A particle in a convex octagon

The vertices are A(2, 0), B(7, 1), C(8, 2), D(8, 3), E(5, 6), F(2, 6), G(1, 4) and H(0, 1). Bound the lowest eigenvalue λ of the continuum −∇² with hard walls.

Bounds are rounded outwards (lower ones down, upper ones up), and mean energies are rounded up. Gaps and errors come from the printed bounds.

Each side has a linear function d that vanishes on it, and a point's distance from it is d/|∇d|.

side | function | length | value at (4, 3) | length/distance
AB | d₁ = 5y + 2 − x | √26 | 13 | 2
BC | d₂ = y + 6 − x | √2 | 5 | 2/5
CD | d₃ = 8 − x | 1 | 4 | 1/4
DE | d₄ = 11 − x − y | 3√2 | 4 | 3/2
EF | d₅ = 6 − y | 3 | 3 | 1
FG | d₆ = 2x + 2 − y | √5 | 7 | 5/7
GH | d₇ = 3x + 1 − y | √10 | 10 | 1
HA | d₈ = x + 2y − 2 | √5 | 8 | 5/8

The area is S = 34, the perimeter P = 22.390, and the last column adds up to Q = 7.4893. As 2d₁ + 9d₅ + d₆ = 60, the inradius is R ≤ 60/(2√26 + 9 + √5) ≤ 2.800. With j = 2.4048255… the first zero of J₀, the classical inequalities for convex regions give:

name | inequality | bound
Hersch | λ ≥ (π/2R)² | 0.3147
Makai | λ ≥ (πP/4S)² | 0.2675
Faber–Krahn | λ ≥ πj²/S | 0.5343
Pólya–Szegő | λ ≤ j²Q/2S | 0.6370
Pólya | λ ≤ (πP/2S)² | 1.071

Next, |∇ψ|² = (7/88)(∂xψ − 3∂yψ)² + (1/24)(3∂xψ − ∂yψ)² + (2/33)(3∂xψ + 2∂yψ)². The longest chords in these directions are (15/8)×(1, −3) (between F and (31/8, 3/8)), (16/7)×(3, −1) (between C and (8/7, 30/7)) and 2×(3, 2) (between H and (6, 5)). On a chord t×v, the squared derivative along v costs at least π²/t², so λ ≥ π²(56/2475 + 49/6144 + 1/66) ≥ 0.4515.

Barta's bound is the infimum of −∇²φ/φ for a positive φ. With φ = d₁^0.6 d₂^0.4 d₃^0.6 d₄^0.4 d₅^0.7 d₆^0.2 d₇^0.8 d₈^0.5 that ratio is

6.24/d₁² + 0.48/d₂² + 0.24/d₃² + 0.48/d₄² + 0.21/d₅² + 0.8/d₆² + 1.6/d₇² + 1.25/d₈² − 2.88/(d₁d₂) − 0.72/(d₁d₃) + 1.92/(d₁d₄) + 4.2/(d₁d₅) + 1.68/(d₁d₆) + 7.68/(d₁d₇) − 5.4/(d₁d₈) − 0.48/(d₂d₃) + 0.56/(d₂d₅) + 0.48/(d₂d₆) + 2.56/(d₂d₇) − 0.4/(d₂d₈) − 0.48/(d₃d₄) + 0.48/(d₃d₆) + 2.88/(d₃d₇) + 0.6/(d₃d₈) − 0.56/(d₄d₅) + 0.16/(d₄d₆) + 1.28/(d₄d₇) + 1.2/(d₄d₈) − 0.28/(d₅d₆) − 1.12/(d₅d₇) + 1.4/(d₅d₈) − 2.24/(d₆d₇) − 0.8/(d₇d₈).

Exact Bernstein coefficients on 18 triangles show it to be at least 0.427. At (4.1, 3.1), where d = (13.4, 5, 3.9, 3.8, 2.9, 7.1, 10.2, 8.3), it is 0.4281. This bound is below Faber–Krahn's.

Crouzeix–Raviart elements prove λ₂ ≥ 1.28, so Temple's bound is mean − variance/(1.28 − mean). The trial states are d₁d₂d₃d₄d₅d₆d₇d₈ times a polynomial. The mean energy and variance below belong to the polynomial that is best for Temple, and Rayleigh's upper bound has its own.

degree | terms | mean | variance | Temple | Rayleigh | gap/Rayleigh | time
0 | 1 | 0.6422 | 0.2675 | 0.2227 | 0.6422 | 65% | 8 ms
1 | 3 | 0.6732 | 0.23178 | 0.2912 | 0.6419 | 55% | 9 ms
2 | 6 | 0.6552 | 0.19718 | 0.3396 | 0.6051 | 44% | 10 ms
4 | 15 | 0.66003 | 0.15423 | 0.4112 | 0.5948 | 31% | 20 ms
6 | 28 | 0.6622 | 0.13734 | 0.4398 | 0.5911 | 26% | 40 ms
8 | 45 | 0.66353 | 0.125 | 0.4607 | 0.5895 | 22% | 50 ms

Lehmann–Goerisch with 1096 quintic finite-element functions gives 0.5876594 ≤ λ ≤ 0.5876601. Measured from the latter, Temple's error at degree 8 is about 69 times Rayleigh's. At G, with 171.9°, ψ grows as r^1.05, but these polynomials as r².